The saturation field of the spin-(1, ½) Heisenberg comb with single-ion anisotropy and biquadratic exchange

Each cell n ∈ ℤ has spins aₙ and bₙ of lengths 1 and ½ (ħ = 1), and

H = H₀ − h Sᶻ_total, with H₀ = Σₙ [aₙ·aₙ₊₁ + 1.5 aₙ·bₙ − (aᶻₙ)² − (aₙ·aₙ₊₁)²].

Bracket h_sat, the least h at which the polarized state is a ground state.

Bounds and percentage ranges are rounded outwards (lower ends down, upper ends up), but values after ≈ are rounded to the nearest. Excesses come from the printed numbers.

The polarized state has ⟨H₀⟩ = 1 + 1.5 × 1/2 − 2 × 1 = −0.25 per cell. A magnon (one spin lowered by a step) of momentum k costs an eigenvalue of h + T, where the Hermitian matrix T has

T_aa = −1.75 + 2 cos k, T_bb = −1.5, T_ab = 0.75√2.

With u = cos k, det(h + T) = h² + 2uh − 3.25h − 3u + 1.5. This is (h − 2)(h + 0.75) at k = 0 and h² − 5.25h + 4.5 at k = π. Over all k, the largest root in h occurs at k = π. Below it a magnon lowers the energy, so h_sat ≥ h₁ = (21 + 3√17)/8 ≈ 4.17116.

N magnons that change H₀ by E prove h_sat ≥ −E/N. A site named twice is lowered twice. On Bloch sums of the magnon pairs a₁a₁, a₁b₁, a₁a₂ and a₁a₃ with momentum 0, H₀ changes by [[−9.5, 0.75√2, 4, 0], [0.75√2, −1.75, 0, 0], [4, 0, −3.5, 2], [0, 0, 2, −3.5]], with lowest level at most −11.6905, so h_sat ≥ 5.8452, above h₁. Each row below limits the span from the first magnon to the last, in sites ordered a₁, b₁, a₂, …, which cramps the larger N.

N | greatest span | states | momentum | mean span | h_sat ≥ | above h₁?
2 | 48 | 97 | 0 | 0.6 | 5.8962 | yes
3 | 24 | 600 | π | 10.6 | 5.3004 | yes
4 | 12 | 644 | 0 | 7.9 | 5.7114 | yes
5 | 8 | 404 | π | 6.7 | 4.7190 | yes
6 | 6 | 144 | 0 | 5.6 | 3.6161 | no

The two magnons favour a₁a₁ (74%), a₁a₂ (22%) and a₁a₃ (1.6%), with the rest spread over other configurations.

From above, H is the sum of the translates of

K = a₁·a₂ + (3/2) a₁·b₁ − (1/2) [(aᶻ₁)² + (aᶻ₂)²] − (a₁·a₂)² − h[(1/2) (aᶻ₁ + aᶻ₂) + bᶻ₁],

whose polarized state lies below all its states with 1, 2, 3 and 4 magnons beyond h ≈ 4.433, 6.6761, 3.448 and 1.183 respectively (no larger number needs more than the highest of these), so h_sat ≤ 6.677. Longer runs of sites, and added terms that cancel between translates, give these upper bounds:

best cluster tried of each length | equal shares | best terms added | excess over 5.8962 | time
a₁b₁a₂ | 6.677 | 6.551 | 11% | 0.04 s
a₁…b₂ | 6.536 | 6.536 | 11% | 0.04 s
a₁…a₃ | 7.375 | 6.092 | 3.3% | 0.09 s
a₁…b₃ | 7.092 | 6.082 | 3.2% | 0.1 s
a₁…a₄ | 7.216 | 5.953 | 0.96% | 1 s

So 5.8962 ≤ h_sat ≤ 5.953, which exceeds h₁ by 41.3 to 42.8%. The lower bound comes from the row with N = 2 and greatest span 48, and the upper from the row a₁…a₄, by separate certificates that are not printed.

With coupling g on (aₙ·aₙ₊₁)², and 2, 3 and 4 magnons kept within spans of only 32, 16 and 10 sites, which can understate or hide their binding:

g | h₁ | reached at | from 2 to 4 magnons | best upper bound on a₁…b₃
−0.25 | (21 + 3√17)/8 ≈ 4.1712 | k = π | 4.2498 (N = 2) | 4.3413
−0.5 | (21 + 3√17)/8 ≈ 4.1712 | k = π | 4.7377 (N = 2) | 4.8986
−1.5 | (21 + 3√17)/8 ≈ 4.1712 | k = π | 7.1074 (N = 2) | 7.2982
−2 | (21 + 3√17)/8 ≈ 4.1712 | k = π | 8.3353 (N = 2) | 8.5285
−3 | (21 + 3√17)/8 ≈ 4.1712 | k = π | 10.8107 (N = 2) | 11.0062